A sum of squares for the transverse-field Ising model on a graph of six sites and eleven bonds

Each site has a spin ½ with Pauli matrices X, Y, Z, and a string is a product of these. Enclose the lowest eigenvalue E₀ of
  (a) H = 3Z₁Z₂ + 3Z₂Z₃ + 3Z₂Z₄ + 3Z₂Z₅ + 3Z₂Z₆ + 3Z₃Z₄ + 3Z₃Z₅ + 3Z₃Z₆ + 3Z₄Z₅ + 3Z₄Z₆ + 3Z₅Z₆ − 2X₁ − 2X₂ − 2X₃ − 2X₄ − 2X₅ − 2X₆
  (b) H = Z₁Z₂ + Z₂Z₃ + Z₂Z₄ + Z₂Z₅ + Z₂Z₆ + Z₃Z₄ + 4Z₃Z₅ + 4Z₃Z₆ + 4Z₄Z₅ + 4Z₄Z₆ + Z₅Z₆ − 2X₁ − 2X₂ − 5X₃ − 5X₄ − 5X₅ − 5X₆

Bounds are rounded outwards (lower ones down, upper ones up). Unless stated otherwise, percentages come from the rounded numbers as printed.

(a) Giving each term its own lowest eigenvalue, E₀ ≥ −45. The aim is to write the energy as a constant plus squares A†A, whose means cannot be negative. H is unchanged by the site permutations (3 4 5 6) and (3 4). Average the ground state over the group that these generate, and write ≃ between operators that then have equal means. Then H ≃ 3Z₁Z₂ + 12Z₂Z₃ + 18Z₃Z₄ − 2X₁ − 2X₂ − 8X₃. In A†A, two strings with real coefficients leave a cross term only if they commute, and a relative factor i reverses that. Take
  A₁ = 3 − 5X₂ + 4iZ₁Y₂ + 2iZ₂Y₅
    A₁†A₁ = 54 − 30X₂ + 40Z₁Z₂ − 20Y₂Y₅ ≃ 54 − 30X₂ + 40Z₁Z₂ − 20Y₂Y₃
  A₂ = 4Z₂ + 3Z₃ + 3Z₄ + 9Z₅ + 3Z₆ − iY₂ − 5iY₅
    A₂†A₂ = 150 + 24Z₂Z₃ + 24Z₂Z₄ + 72Z₂Z₅ + 24Z₂Z₆ − 8X₂ + 18Z₃Z₄ + 54Z₃Z₅ + 18Z₃Z₆ + 54Z₄Z₅ + 18Z₄Z₆ + 54Z₅Z₆ − 90X₅ + 10Y₂Y₅ ≃ 150 + 144Z₂Z₃ − 8X₂ + 216Z₃Z₄ − 90X₃ + 10Y₂Y₃
  A₃ = 4Z₁ + 2Z₂ − 3iY₁
    A₃†A₃ = 29 + 16Z₁Z₂ − 24X₁
Let W = A₁†A₁ + 2A₂†A₂ + 2A₃†A₃, and compare it with the energy term by term:
operator | coefficient in W | in 24H
Z₁Z₂ | 40 + 2·16 = 72 | 72
Z₂Z₃ | 2·144 = 288 | 288
Z₃Z₄ | 2·216 = 432 | 432
X₁ | 2·(−24) = −48 | −48
X₂ | −30 + 2·(−8) = −46 | −48
X₃ | 2·(−90) = −180 | −192
Y₂Y₃ | −20 + 2·10 = 0 | 0
1 | 54 + 2·150 + 2·29 = 412 | 0
So 24H ≃ W − 412 − 2X₂ − 12X₃. As ⟨W⟩ ≥ 0 and no string's mean exceeds 1 in size, E₀ ≥ (−412 − 2 − 12)/24 = −71/4 = −17.75.

For an upper bound, start from the state with X₁ = X₂ = X₃ = X₄ = X₅ = X₆ = 1. With c = cos θ and s = sin θ, U = exp(iθG/2) has U†PU = cP + i·sPG if P anticommutes with G. Apply U in turn for
  G = Y₂Z₅, c₁ = 4/5, s₁ = −3/5
  G = Y₁Z₂, c₂ = 4/5, s₂ = −3/5
  G = Z₄Y₆, c₃ = 4/5, s₃ = −3/5
  G = Z₃Y₆, c₄ = 12/13, s₄ = −5/13
Only products of the fixed strings have nonzero means in the starting state, so ⟨Z₁Z₂⟩ = s₂ = −3/5, ⟨Z₂Z₃⟩ = ⟨Z₂Z₄⟩ = ⟨Z₂Z₆⟩ = ⟨Z₃Z₄⟩ = ⟨Z₃Z₅⟩ = ⟨Z₄Z₅⟩ = ⟨Z₅Z₆⟩ = 0, ⟨Z₂Z₅⟩ = s₁ = −3/5, ⟨Z₃Z₆⟩ = c₃s₄ = −4/13, ⟨Z₄Z₆⟩ = s₃c₄ = −36/65, ⟨X₁⟩ = c₂ = 4/5, ⟨X₂⟩ = c₁c₂ = 16/25, ⟨X₃⟩ = c₄ = 12/13, ⟨X₄⟩ = c₃ = 4/5, ⟨X₅⟩ = c₁ = 4/5, ⟨X₆⟩ = c₃c₄ = 48/65. This gives ⟨H⟩ = 3·(−3/5) + 3·(−3/5) + 3·(−4/13) + 3·(−36/65) − 2·(4/5) − 2·(16/25) − 2·(12/13) − 2·(4/5) − 2·(4/5) − 2·(48/65) = −5066/325 ≤ −15.5876.

Hence −17.75 ≤ E₀ ≤ −15.5876, a gap of 14% of the trial energy's depth below the spectrum's mean (at 0). Numerically (uncertified) E₀ ≈ −16.7515, so the upper bound has 54% of the slack. Of the unrounded lower bound's slack in the ground state, in shares rounded to add up, the squares in turn hold 14%, 73%, 3%, and the leftover terms 10%.

(b) Term by term, E₀ ≥ −47. H is unchanged by the site permutations (3 5 4 6) and (3 4). Average the ground state over the group that these generate, and write ≃ between operators that then have equal means. Then H ≃ Z₁Z₂ + 4Z₂Z₃ + 2Z₃Z₄ + 16Z₃Z₅ − 2X₁ − 2X₂ − 20X₃. Take
  A₁ = 2 + Z₂Z₆ + 10Z₃Z₆ + 4Z₅Z₆ − 8iY₃Z₆
    A₁†A₁ = 185 + 4Z₂Z₆ + 40Z₃Z₆ + 16Z₅Z₆ + 20Z₂Z₃ + 8Z₂Z₅ + 80Z₃Z₅ − 160X₃ ≃ 185 + 32Z₂Z₃ + 120Z₃Z₅ + 16Z₃Z₄ − 160X₃
  A₂ = 4 + Z₁Z₂ − 2X₁ − 2X₂
    A₂² = 25 + 8Z₁Z₂ − 16X₁ − 16X₂ + 8X₁X₂
Let W = A₁†A₁ + A₂²:
operator | in W | in 8H
Z₁Z₂ | 8 | 8
Z₂Z₃ | 32 | 32
Z₃Z₄ | 16 | 16
Z₃Z₅ | 120 | 128
X₁ | −16 | −16
X₂ | −16 | −16
X₃ | −160 | −160
X₁X₂ | 8 | 0
1 | 185 + 25 = 210 | 0
So 8H ≃ W − 210 + 8Z₃Z₅ − 8X₁X₂. Thus E₀ ≥ (−210 − 8 − 8)/8 = −113/4 = −28.25.

For an upper bound, start from the state with X₁ = X₂ = X₃ = X₄ = X₅ = X₆ = 1. Apply U in turn for
  G = Y₄Z₆, c₁ = 12/13, s₁ = −5/13
  G = Z₃Y₅, c₂ = 12/13, s₂ = −5/13
  G = Y₄Z₅, c₃ = 24/25, s₃ = −7/25
  G = Z₃Y₆, c₄ = 24/25, s₄ = −7/25
Then ⟨Z₁Z₂⟩ = ⟨Z₂Z₃⟩ = ⟨Z₂Z₄⟩ = ⟨Z₂Z₅⟩ = ⟨Z₂Z₆⟩ = 0, ⟨Z₃Z₄⟩ = c₁s₂s₃ = 84/845, ⟨Z₃Z₅⟩ = s₂ = −5/13, ⟨Z₃Z₆⟩ = c₁s₄ = −84/325, ⟨Z₄Z₅⟩ = c₁s₃ = −84/325, ⟨Z₄Z₆⟩ = s₁c₃c₄ + s₂s₃s₄ = −5/13, ⟨Z₅Z₆⟩ = c₁s₂s₄ = 84/845, ⟨X₁⟩ = ⟨X₂⟩ = 1, ⟨X₃⟩ = c₂c₄ = 288/325, ⟨X₄⟩ = c₁c₃ = 288/325, ⟨X₅⟩ = c₂c₃ = 288/325, ⟨X₆⟩ = c₁c₄ = 288/325. This gives ⟨H⟩ = 84/845 + 4·(−5/13) + 4·(−84/325) + 4·(−84/325) + 4·(−5/13) + 84/845 − 2 − 2 − 5·(288/325) − 5·(288/325) − 5·(288/325) − 5·(288/325) ≤ −26.6688.

Hence −28.25 ≤ E₀ ≤ −26.6688, a gap of 5.9% of the trial energy's depth below the spectrum's mean (at 0). Numerically E₀ ≈ −27.2309, so the lower bound has 64% of the slack. The squares hold 41%, 1%, and the leftover terms 58%.